The lowest energy per electron in the attractive Hubbard model on the hexagonal close-packed lattice

Spin-½ electrons move on an infinite three-dimensional lattice with sites A and B in each cell. Each cell's bonds, with the far end's cell offset in brackets, are of two types:
  α: A–B, B–A(1,0,0), B–A(0,1,0), B–A(0,0,1), B–A(1,0,1), B–A(0,1,1)
  β: A–A(1,0,0), B–B(1,0,0), A–A(0,1,0), B–B(0,1,0), A–A(1,−1,0), B–B(1,−1,0)
Each site has twelve bonds.

  H = −Σ_bonds t T_ij + Σ_sites U d_i,

with T_ij = Σ_σ (c†_iσ c_jσ + h.c.), n_i = n_i↑ + n_i↓ and d_i = n_i↑ n_i↓. Here t = 1 and U = −8. What is the least x = x_c for which H + xN ≥ 0 at every electron number N? Then −x_c is the infimum of the energy per electron.

Bounds are rounded outwards (lower ones down, upper ones up), and Lanczos's values of Δ up; a tiny safety margin can shift even round values. Percentages come from the printed bounds.

A lower bound on x_c. A pair of energy Δ shows that x_c ≥ −Δ/2. At wave vector k the one-electron levels solve ε² + (4 cos k₁ + 4 cos k₂ + 4 cos(k₁ − k₂))ε − 6 cos k₃ + 2 cos 2k₁ + 4 cos(k₁ + k₂) − 2 cos(k₁ + k₃) − 2 cos(k₁ − k₃) + 2 cos 2k₂ − 2 cos(k₂ + k₃) − 2 cos(k₂ − k₃) + 4 cos(2k₁ − k₂) − 2 cos(k₁ − k₂ + k₃) − 2 cos(k₁ − k₂ − k₃) + 4 cos(k₁ − 2k₂) + 2 cos(2k₁ − 2k₂) = 0. Apply c†_A↑ c†_A↓ + c†_B↑ c†_B↓, summed over the cells R with phase exp(ik·R) at k = (0, 0, 0), to the empty lattice. Lanczos's recursion from this state has the diagonal elements −8, −8, −128/17, ≈−8.0796, ≈−8.0304 and squared couplings 48, 68, 18908/289, ≈62.900. Numbers marked ≈ are rounded from exact fractions, which the later steps use. Two vectors give Δ = −8 − √(0 + 48) ≤ −14.9282, and further ones −18.6357, −20.5574 and −21.6153.
A larger basis has every configuration, up to translation, that H reaches in a few steps from a pair within one site. With 114 of them, the lowest Δ is about −18.999 at k = (0, 0, 0), −18.331 at (0, 0, π/2), −16.462 at (0, 0, π), −12.333 at (0, π, 0), −11.965 at (0, π, π/2), −11.107 at (0, π, π) and −14.197 at (2π/3, 2π/3, 2π/3). At k = (0, 0, 0) the proved bounds are:
steps | configurations | x_c is at least
1 | 26 | 7.4641
2 | 114 | 9.4993
3 | 306 | 10.4635
4 | 646 | 10.9723
One electron at k = (0, 0, 0) has energy at most −12.0000, so x_c ≥ 12, which is better.

An upper bound. Spread the terms of one cell of H + xN over equivalent places in a cluster operator h, or in several (I, II, …). The whole is then a positive sum of symmetric copies of these, so if the empty state is lowest in each, it is an exact ground state. The table has the least x for which this was proved, with each type of term's total shared equally and with the shares optimized. In equal sharing, each of several clusters counts once for every symmetric copy that it has per cell. All sites are equivalent. Sites are named by position, so B100 is site B of cell (1,0,0).
row | sites | bonds | equal weights | optimized | excess over 12 | seconds
(a) | A000 B000; A000 A010 | 1α; 1β | 14.166 | 14.166 | 18% | <0.1
(b) | A000 B000 A010 | 2α 1β | 13.931 | 13.545 | 13% | <0.1
(c) | A000 B000 A010 A100 | 3α 3β | 13.212 | 13.212 | 10% | <0.1
(d) | B000 A001 B001 A011 A101 | 6α 3β | 14.063 | 13.001 | 8.3% | <0.1
(e) | B000 A010 B010 A100 B100 A110 | 6α 6β | 12.862 | 12.862 | 7.2% | 0.2
(f) | A011 B100 A101 B101 A111 A201 | 6α 5β | 13.788 | 12.854 | 7.1% | 0.3
(g) | A000 B000 A010 B010 A100 B100 A110 | 7α 8β | 13.044 | 12.751 | 6.3% | 2
(h) | A021 B110 A111 B111 A121 A201 A211 | 6α 7β | 14.229 | 12.747 | 6.2% | 1
(i) | A000 B000 A010 B010 A100 B100 A110 B110 | 8α 10β | 13.157 | 12.671 | 5.6% | 4

Row (a), with sites numbered from 1 as listed, has bonds α 12 in I and β 12 in II. At x = 14.17, take
  h on I = −6 T_12 − 8(d_1 + d_2)/2 + 14.17(n_1 + n_2)/2.
  h on II = −6 T_12 − 8(d_1 + d_2)/2 + 14.17(n_1 + n_2)/2.
With 1, 2, … electrons the lowest levels are all positive: about 1.09, 0.004, 11.26, 20.34 on I; 1.09, 0.004, 11.26, 20.34 on II. So x_c ≤ 14.17. The table's 14.166 has a separate certificate, not shown, with less rounded coefficients.

Row (b) has bonds α 12 23, β 13. At x = 13.55, take
  h = −6(T_12 + T_23)/2 − 6 T_13 − 13.543(d_1 + d_3)/2 − 2.457 d_2 + 21.096(n_1 + n_3)/2 + 6.004 n_2.
The levels are all positive: about 0.97, 0.008, 8.22, 14.76, 28.42, 38.20. So x_c ≤ 13.55. The table's 13.545 has a separate certificate.

Row (d) has bonds α 12 14 15 23 34 35, β 24 25 45. At x = 13.01, take
  h = −6(T_12 + T_14 + T_15 + T_23 + T_34 + T_35)/6 − 6(T_24 + T_25 + T_45)/3 − 3(d_1 + d_3)/2 − 13(d_2 + d_4 + d_5)/3 + 6.008(n_1 + n_3)/2 + 20.012(n_2 + n_4 + n_5)/3.
The levels are all positive: about 0.38, 0.008, 2.68, 4.59, 8.91, 12.48, 19.64, 24.15, 31.70, 36.04. So x_c ≤ 13.01. The table's 13.001 has a separate certificate.

Row (e) has bonds α 12 14 23 36 45 56, β 13 15 24 26 35 46. At x = 12.87, take
  h = −6(T_12 + T_14 + T_23 + T_36 + T_45 + T_56)/6 − 6(T_13 + T_15 + T_24 + T_26 + T_35 + T_46)/6 − 16(d_1 + d_2 + d_3 + d_4 + d_5 + d_6)/6 + 25.74(n_1 + n_2 + n_3 + n_4 + n_5 + n_6)/6.
The levels are all positive: about 0.29, 0.006, 3.74, 6.02, 9.88, 12.23, 16.15, 18.57, 23.34, 26.99, 31.86, 35.48. So x_c ≤ 12.87. The table's 12.862 has a separate certificate.

Row (i) is best, and equal weights reach only 12.862. Result: 12 ≤ x_c ≤ 12.671. So no larger complex can lie more than 0.671 per electron below the best of the trial states. The upper bound comes from row (i), by a separate certificate that is not shown.